A one-dimensional complex A₂B with contact forces

The real line holds two bosons A of mass 1 and charge −1 and one particle B of mass 9 and charge 6. H = Σpᵢ²/2mᵢ + Σgᵢⱼδ(xᵢ − xⱼ) over three pairs (ħ = 1), with the charges' products g(AA) = 1 and g(AB) = −6. Is A₂B stable, and where is the bottom E of its spectrum?

Decimal bounds, including those on the margin of stability, are rounded outwards (lower ones down, upper ones up). Percentages come from the printed bounds.

A pair of reduced mass μ has the cusp exp(−κ|x|), with κ = −μg: κ(AA) = −1 × 1/2 = −1/2 and κ(AB) = 6 × 9/10 = 27/5. So AB is bound at −½ × 27/5 × 6 = −81/5.

Hall–Post: the internal kinetic energy is the sum of the pairs' relative ones with weights (mᵢ + mⱼ)/11, and each weight divides that pair's energy. Dropping the AA repulsion leaves E ≥ −2 × (81/5)/(10/11) = −891/25 = −35.6400.

Barta: E is at least the least Hψ/ψ of any positive ψ. The product ψ of the three cusps cancels every δ, and decays in each gap at the rate a = Σκ of the pairs spanning it. With vᵢ = −∂ᵢ ln ψ/mᵢ, the two orderings up to reflection have
ordering | a | v | Hψ/ψ = −Σ½mv² | probability
AAB | 49/10, 54/5 | −49/10, −59/10, 6/5 | −2401/200 − 3481/200 − 162/25 = −3589/100 | 49/103
ABA | 49/10, 49/10 | −49/10, 0, 49/10 | −2401/200 − 2401/200 = −2401/100 | 54/103
The least value, in AAB, proves E ≥ −3589/100 = −35.8900. The probabilities go as 1/Πa, halved for ABA with no separate mirror image, and averaging gives E ≤ −61103/2060 ≤ −29.6616.

The v need not be a gradient. Squaring ∂ᵢ + mᵢvᵢ proves E ≥ −max Σ½mv² whenever the separation speeds of two neighbours, before and after their exchange, add up to at least −2g: −2 for AA and 12 for AB. The optimum rounds to this, with v reversed and negated in mirror images.
ordering | v | Σ½mv²
AAB | −4.43, −5.43, 1.1 | 29.9999
ABA | −5.47, 0, 5.47 | 29.9209
In AAB, for instance, AA has 2 × (−1) = −2 and AB has 6.53 + 5.47 = 12 with ABA. Hence E ≥ −29.9999.

For an upper bound, let the rate in a gap depend freely on the two groups that it separates: a = 5.1 for A–AB and 10.5 for B–A₂.
ordering | probability | v | Σ½mv² | contacts Σga
AAB | 0.4928 | −5.1, −5.4, 7/6 | 33.71 | 5.1 − 63 = −57.9
ABA | 0.5072 | −5.1, 0, 5.1 | 26.01 | −30.6 − 30.6 = −61.2
The unrounded entries give E ≤ −29.7697, and sums of 3, 8 and 24 such functions, with identical particles told apart and then symmetrized, give −29.8251, −29.8387 and −29.8424 (0.72 s).

Against E ≤ −29.8424, relative gaps are 19% for Hall–Post, 20% for Barta and 0.40% for the unrounded v, whose bound is −29.9625 (6 ms). Dropping the AA repulsion lowers that to −32.482. Uncertified, the optimum's multipliers (and the trial state) give probability 0.526 (0.506) to AAB and 0.474 (0.494) to ABA, while ⟨δ⟩ is 2.33 (2.45) for AA and 5.19 (5.18) for AB.

Thresholds are −81/5 for A + AB and 0 for B + A₂. So A₂B is stable, by at least 13.6424 and at most 13.7625, against A + AB.